Positive kernels for the spin-1 chain with Heisenberg couplings 3/(4r² − 1) and short-range Heisenberg bonds

Each site n ∈ ℤ has a spin Sₙ of length 1 (ħ = 1), and

H = Σₙ Σᵣ J(r) Sₙ·Sₙ₊ᵣ + Σₙ [−1.5 Sₙ·Sₙ₊₁],

with J(r) = 3/(4r² − 1) for every r ≥ 1. Bound the ground-state energy per site, e, with no cut-off on the range.

Bounds are rounded outwards (lower ones down, upper ones up), and each term of a lower bound, such as the self-energy, is rounded down. Gaps and percentages come from the printed numbers.

For a block of ℓ adjacent spins with total spin T, let Q(ℓ) = T² ≥ 0. Summed over positions, it holds each pair at distance r < ℓ with weight 2(ℓ − r), and each Sₙ² with weight ℓ. Since J = 1, 1/5, 3/35, 1/21, 1/33, 3/143, … is convex, the numbers a(ℓ) = [J(ℓ − 1) − 2J(ℓ) + J(ℓ + 1)]/2 are positive: a(4) = 4/385, a(5) = 4/1001, a(6) = 4/2145, a(7) ≈ 0.000987, …. Per site, the sum of a(ℓ)Q(ℓ) over ℓ ≥ 4 is ½G(0) Sₙ² + Σᵣ G(r) Sₙ·Sₙ₊ᵣ, where G equals J for r ≥ 3 and continues inwards along a straight line, G(2) = 13/105, G(1) = 17/105 and G(0) = 1/5. G is called a positive kernel because this operator is nonnegative.

Taking that operator out of H leaves J − G = 88/105 at r = 1 and 8/105 at r = 2, the short-range terms, and the self-energy −(1/10) Sₙ² = −1/5. Apart from that constant, this is the sum of the translates of

K = −(139/420) (S₁·S₂ + S₂·S₃) + (8/105) S₁·S₃,

and so at least K's lowest level per site. The sectors of K begin at 41/70 ≈ 0.586 for total spin 0 (1 multiplet), −16/105 ≈ −0.152 for 1 (3), −57/140 ≈ −0.407 for 2 (2) and −41/70 ≈ −0.58571 for 3 (1). So e ≥ −0.5858 − 0.2 = −0.7858.

A matrix-product state of bond dimension 24, with blocks of over 49 spins bounded piecewise by Cauchy–Schwarz, gives e ≤ −0.496. It has ⟨Q(4)⟩ = 9.01, ⟨Q(5)⟩ = 7.85, ⟨Q(6)⟩ = 5.85, ⟨Q(7)⟩ = 4.51 and ⟨Q(12)⟩ = 8.61. Its Σ a(ℓ)⟨Q(ℓ)⟩ over 4 ≤ ℓ ≤ 49 is 0.15, which is 52% of the gap from −0.496 down to −0.7858.

Using only blocks with ℓ ≥ 6 gives G(0), …, G(4) ≈ 0.07692, 0.0676, 0.0583, 0.04895, 0.0396, so J − G ≈ 0.9324, 0.1417, 0.0368, 0.0080. Sharing each remaining term unevenly among its copies on five spins gives

K = −0.08 S₁·S₂ − 0.2038 S₂·S₃ − 0.2038 S₃·S₄ − 0.08 S₄·S₅ + 0.04 S₁·S₃ + 0.0617 S₂·S₄ + 0.04 S₃·S₅ + 0.0184 S₁·S₄ + 0.0184 S₂·S₅ + 0.008 S₁·S₅.

The lowest sectors of K begin at −0.459 for total spin 1, −0.4699 for 2, −0.458 for 3 and −0.427 for 4. So e ≥ −0.4699 − 0.0770 (self-energy) − 0.0002 (rounding of the couplings) = −0.5471.

Below, couplings that fit in a cluster are bounded by minimizing over density matrices with equal left and right marginals. The longer ones are each set to their least value, −2 J(r), or absorbed in a kernel that equals J at those distances. It is the straight line, or an optimized one that may hold any squares of weighted sums of 25 adjacent spins. A gap is the distance to −0.496 as a fraction of |e| ≈ 0.496.

spins | ΣJ beyond the cluster | bond by bond | gap | straight line | gap | optimized | gap | its time
3 | 0.30 | −1.05001 | 112% | −0.7858 | 58% | −0.573 | 16% | 0.1 s
4 | 0.21 | −0.970 | 96% | −0.590 | 19% | −0.544 | 9.7% | 0.2 s
5 | 0.17 | −0.905 | 82% | −0.546 | 10% | −0.535 | 7.9% | 0.3 s
6 | 0.14 | −0.842 | 70% | −0.541 | 9.1% | −0.533 | 7.5% | 0.6 s
7 | 0.12 | −0.787 | 59% | −0.541 | 9.1% | −0.533 | 7.5% | 6 s

Altogether −0.533 ≤ e ≤ −0.496. The lower bound comes from the table's optimized entry for six spins, by a separate certificate that is not printed. On seven spins the optimized kernel leaves a gap of 0.037, 7.9 times smaller than the 0.291 from bounding far bonds one by one. The kernels there, and the uncertified means of Sₙ·Sₙ₊ᵣ, are:

r | J | straight-line G | optimized G | mean with the optimized G | in the trial state
0 | – | 0.041 | 0.056 | – | –
1 | 1.0 | 0.037 | 0.053 | 0.634 | 0.653
2 | 0.20 | 0.033 | 0.048 | −0.347 | −0.231
3 | 0.086 | 0.030 | 0.042 | −1.287 | −0.992
4 | 0.048 | 0.026 | 0.035 | −1.287 | −1.013
5 | 0.030 | 0.023 | 0.028 | −0.347 | −0.418
6 | 0.021 | 0.019 | 0.021 | 0.634 | 0.332